Bound states of a waveguide junction with three leads

· · A B · C · ↑
· · · D E F G H
↑ · I J K · L ·
M N O · P · Q →

The lettered columns are 1, 1, 2, 2, 1, 2, 1 and 1 wide, and the rows, from the top, 2, 2, 2 and 2 high. Each arrow continues its row or column to infinity. With hard walls, bound the eigenvalues λₙ of −∇² below the continuum.

Bounds are rounded outwards (lower ones down, upper ones up). Gaps and binding energies come from the printed numbers.

The leads are 1 and 2 wide, so the continuum's edge is π²/4 = 2.467401. Cutting off the leads and separating these pieces, with Neumann conditions on all sides that aren't entirely wall, can only lower any level that lies below the edge:

piece | size | hard on | levels/π²
A | 2×2 | left, bottom, top | too high: (1/4)² + (1/2)² = 5/16
BDJ | 2×6 | bottom, top | 0 + (1/6)² = 1/36; 0 + (1/3)² = 1/9; too high: 0 + (1/2)² = 1/4
C | 2×2 | left, right, top | too high: (1/2)² + (1/4)² = 5/16
EFGH | 5×2 | right | (1/10)² + 0 = 1/100; (3/10)² + 0 = 9/100; too high: (1/2)² + 0 = 1/4
IO | 2×4 | bottom, top | 0 + (1/4)² = 1/16; too high: 0 + (1/2)² = 1/4
KP | 1×4 | right, bottom | too high: (1/2)² + (1/8)² = 17/64
LQ | 1×4 | left, bottom | too high: (1/2)² + (1/8)² = 17/64
M | 1×2 | left, bottom | too high: (1/2)² + (1/4)² = 5/16
N | 1×2 | bottom, top | too high: 0 + (1/2)² = 1/4

With five values below 1/4, at most five levels lie there. Hard walls around DEJK (3×4, with 25/144) prove at least one.

Cut each lead off. A hard wall at the cut raises the levels. A Robin wall with the coefficient κ = √(t − ε), where t is that lead's threshold, can only lower any level that lies below the energy ε. With ε at the edge, finite elements (Lehmann–Goerisch from below, Ritz from above) bracket the count:

lead kept, in widths | Robin levels ≥ | hard levels ≤ | count | time
0 | 1.322, 2.001, 2.173, 2.405, 2.876 | 1.323, 2.006, 2.178, 2.409, 2.889 | 4 | 0.6 s
1/2 | 1.322, 2.001, 2.173, 2.405, 2.877 | 1.323, 2.003, 2.175, 2.407, 2.879 | 4 | 0.5 s
3/2 | 1.322, 2.001, 2.173, 2.405, 2.611 | 1.323, 2.002, 2.174, 2.407, 2.879 | 4 | 0.6 s

Putting ε at each level gives the lower bounds below, and trial tails that decay at the rate κ give the upper ones. Binding is the edge minus the upper bound.

n | widest lead's κ | lower | upper | binding/edge | gap/binding
1 | 1.07 | 1.32207 | 1.32209 | 46.4% | 0.0017%
2 | 0.6822 | 2.00179 | 2.00186 | 18.9% | 0.015%
3 | 0.5417 | 2.17369 | 2.17383 | 11.9% | 0.048%
4 | 0.2474 | 2.40606 | 2.40614 | 2.48% | 0.13%

So exactly four levels lie below the edge. The maps give the trial probabilities in percent (uncertified), with the sign of ψ, or ± where both signs matter.

n = 1, with under 1% in the leads:
 ·  · <1  3  · <1  ·  ·
 ·  ·  · 38 15  5 <1 <1
 ·  ·  3 30  6  · <1  ·
<1 <1 <1  · <1  · <1  ·

n = 2, with under 1% in the leads:
  ·   ·  <1  <1   ·  +9   ·   ·
  ·   ·   ·  ±1  +5 +46  +8  +1
  ·   · −11 −11  −1   ·  <1   ·
 <1  −1  −6   ·  <1   ·  <1   ·

n = 3, with under 1% in the leads:
  ·   ·  −2  −8   ·  +4   ·   ·
  ·   ·   ·  −9  ±1 +14  +4  +1
  ·   · +23  +4  <1   ·  <1   ·
 +1  +5 +24   ·  <1   ·  <1   ·

n = 4, with under 1% in the leads:
  ·   · +12 +39   ·  <1   ·   ·
  ·   ·   · ±11  <1  <1  <1  <1
  ·   ·  +4 −11  −3   ·  <1   ·
 +1  +4 +15   ·  <1   ·  <1   ·